A sum of squares for two coupled anharmonic coordinates

(a) A particle in two dimensions has H = −∇² + V with V = x⁴ − x³y/4 + 4y⁴ + x²y − x²/4 (ħ²/2m = 1). E₀ is its lowest energy. Enclose E₀ between a sum of squares and a Gaussian.
(b) As in (a), with V = x⁴ − x³y + 4y⁴ + x²y − x²/4.
(c) As in (a), with V = x⁴ − 2x³y + 4y⁴ + x²y − x²/4.

Bounds are rounded outwards (lower ones down, upper ones up). Gaps and percentages come from the rounded numbers as printed.

(a) For any real vector field W, H = ΣAᵢ†Aᵢ + U with Aᵢ = ∂ᵢ + Wᵢ and U = V + div W − |W|². So E₀ ≥ min U.

W = (x, y) has div W = 2 and |W|² = x² + y², so
  U = x⁴ − x³y/4 + 4y⁴ + x²y − 5x²/4 − y² + 2
    = (x² − xy/8 − y²/2 + y/8 − 3/4)² + (15/4)(−xy/60 + y² + y/60 − 4/15)² + (59/60)(xy + 45x/118 + y/59 − 113/472)² + (101/944)(x + 112y/101 + 339/404)² + (41/404)(y + 6/41)² + 2721/2624
and E₀ ≥ 2721/2624 > 1.03.

W = (x/2, 3y/2) has div W = 2 and |W|² = x²/4 + 9y²/4, so
  U = x⁴ − x³y/4 + 4y⁴ + x²y − x²/2 − 9y²/4 + 2
    = (x² − xy/8 − y²/2 − 1/2)² + (15/4)(−xy/60 + y² − 11/30)² + (59/60)(xy + 30x/59 − 41/472)² + (29/118)(x + 41/232)² + 9137/7424
and E₀ ≥ 9137/7424 > 1.23.

W = (5x/6, 5y/3 + 1/6) has div W = 5/2 and |W|² = 25x²/36 + 25y²/9 + 5y/9 + 1/36, so
  U = x⁴ − x³y/4 + 4y⁴ + x²y − 17x²/18 − 25y²/9 − 5y/9 + 89/36
    = (x² − xy/8 − y²/6 + y/2 − 17/36)² + (143/36)(−3xy/572 + y² + 3y/143 − 353/858)² + (545/1716)(xy + 108y/545 − 116/545)² + (113/1635)(y + 59/678)² + 353/226
and E₀ ≥ 353/226 > 1.56.

W = (5x/6, x²/3 + 3y/2) has div W = 7/3 and |W|² = x⁴/9 + x²y + 25x²/36 + 9y²/4, so
  U = 8x⁴/9 − x³y/4 + 4y⁴ − 17x²/18 − 9y²/4 + 7/3
    = (8/9)(x² − 9xy/64 − 3y²/16 − 17/32)² + (127/32)(−3xy/508 + y² − 233/762)² + (481/1524)(xy − 69/296)² + 144431/85248
and E₀ ≥ 144431/85248 > 1.69.

Upper bound. Let ψ² be Gaussian with covariance C = [[α, κ], [κ, β]] and mean (x₀, y₀), so that its kinetic energy is tr C⁻¹/4. Here ⟨V⟩ = x₀⁴ + 6x₀²α + 3α² − x₀³y₀/4 − 3x₀²κ/4 − 3x₀y₀α/4 − 3ακ/4 + 4y₀⁴ + 24y₀²β + 12β² + x₀²y₀ + 2x₀κ + y₀α − x₀²/4 − α/4. With α = 2/5, β = 1/5, κ = 0, x₀ = 0 and y₀ = 0, E₀ ≤ (5/8 + 5/4) + (12/25 + 12/25 − 1/10) = 547/200 < 2.74.

So 1.69 ≤ E₀ ≤ 2.74, a gap of 39% of the zero-point energy (2.69). Numerically (uncertified) E₀ ≈ 2.637. On the same scale the lower bounds 1.03, 1.23, 1.56 and 1.69 miss it by 60%, 52%, 40% and 35%, and the upper by 3.8%.

(b) W = (x/2, y/2) has div W = 1 and |W|² = x²/4 + y²/4, so
  U = x⁴ − x³y + 4y⁴ + x²y − x²/2 − y²/4 + 1
    = (x² − xy/2 − y²/2 + y/2 − 1/4)² + (15/4)(−xy/15 + y² + y/15 − 1/5)² + (11/15)(xy + 4y/11 − 21/88)² + (7/11)(y + 3/8)² + 21/32
and E₀ ≥ 21/32 > 0.65.

W = (x/2, y) has div W = 3/2 and |W|² = x²/4 + y², so
  U = x⁴ − x³y + 4y⁴ + x²y − x²/2 − y² + 3/2
    = (x² − xy/2 − y²/2 + y/2 − 1/4)² + (15/4)(−xy/15 + y² + y/15 − 3/10)² + (11/15)(xy + 4y/11 − 3/11)² + (7/11)(y + 3/7)² + 13/14
and E₀ ≥ 13/14 > 0.92.

W = (3x/4 − y/8 + 1/8, −x/8 + 3y/2 + 1/8) has div W = 9/4 and |W|² = 37x²/64 − 9xy/16 + 145y²/64 + 5x/32 + 11y/32 + 1/32, so
  U = x⁴ − x³y + 4y⁴ + x²y − 53x²/64 + 9xy/16 − 145y²/64 − 5x/32 − 11y/32 + 71/32
    = (x² − xy/2 − y²/4 + y/3 − 191/384)² + (63/16)(−2xy/63 + y² + 8x/189 + 4y/189 − 2059/6048)² + (31/126)(xy + 65x/93 + y/93 − 121/2976)² + (11/279)(x − 3y/22 − 257/704)² + (7/132)(y + 37/96)² + 5189/3456
and E₀ ≥ 5189/3456 > 1.50.

Upper bound. Here ⟨V⟩ = x₀⁴ + 6x₀²α + 3α² − x₀³y₀ − 3x₀²κ − 3x₀y₀α − 3ακ + 4y₀⁴ + 24y₀²β + 12β² + x₀²y₀ + 2x₀κ + y₀α − x₀²/4 − α/4. With α = 2/5, β = 1/5, κ = 0, x₀ = 0 and y₀ = 0, E₀ ≤ (5/8 + 5/4) + (12/25 + 12/25 − 1/10) = 547/200 < 2.74.

So 1.50 ≤ E₀ ≤ 2.74, a gap of 45% of the zero-point energy (2.74). Numerically (uncertified) E₀ ≈ 2.619. On the same scale the lower bounds 0.65, 0.92 and 1.50 miss it by 72%, 62% and 41%, and the upper by 4.4%.

(c) W = (x/2 − y/2 + 1/4, −x/2 + 3y/2 + 1/4) has div W = 2 and |W|² = x²/2 − 2xy + 5y²/2 + y/2 + 1/8, so
  U = x⁴ − 2x³y + 4y⁴ + x²y − 3x²/4 + 2xy − 5y²/2 − y/2 + 15/8
    = (x² − xy − 3y²/4 + y/4 − 1/2)² + (55/16)(−12xy/55 + y² + 3y/55 − 6/11)² + (37/110)(xy + 55x/74 + 32y/37 − 15/148)² + (19/296)(x − 27y/19 + 15/38)² + (7/152)(y + 13/14)² + 123/224
and E₀ ≥ 123/224 > 0.54.

W = (x/2 − y/3 + 1/3, x²/3 − x/3 + 5y/3) has div W = 13/6 and |W|² = x⁴/9 − 2x³/9 + 10x²y/9 + 13x²/36 − 13xy/9 + 26y²/9 + x/3 − 2y/9 + 1/9, so
  U = 8x⁴/9 − 2x³y + 4y⁴ + 2x³/9 − x²y/9 − 11x²/18 + 13xy/9 − 26y²/9 − x/3 + 2y/9 + 37/18
    = (8/9)(x² − 9xy/8 − 3y²/4 + x/8 + y/32 − 7/16)² + (7/2)(−3xy/14 + y² + x/21 + y/168 − 131/252)² + (1/21)(xy + 13x/8 − y − 11/24)² + (11/576)(x − 6y/11 + 7/33)² + (89/792)(y + 272/267)² + 1301/1602
and E₀ ≥ 1301/1602 > 0.81.

Upper bound. Here ⟨V⟩ = x₀⁴ + 6x₀²α + 3α² − 2x₀³y₀ − 6x₀²κ − 6x₀y₀α − 6ακ + 4y₀⁴ + 24y₀²β + 12β² + x₀²y₀ + 2x₀κ + y₀α − x₀²/4 − α/4. With α = 1/2, β = 1/4, κ = 1/10, x₀ = −1/8 and y₀ = −1/10, E₀ ≤ (25/46 + 25/23) + (3265/4096 − 889/2560 + 1013/1250 − 49/640 − 33/256) < 2.69.

So 0.81 ≤ E₀ ≤ 2.69, a gap of 50% of the zero-point energy (3.76). Numerically (uncertified) E₀ ≈ 2.534. On the same scale the lower bounds 0.54 and 0.81 miss it by 53% and 46%, and the upper by 4.1%.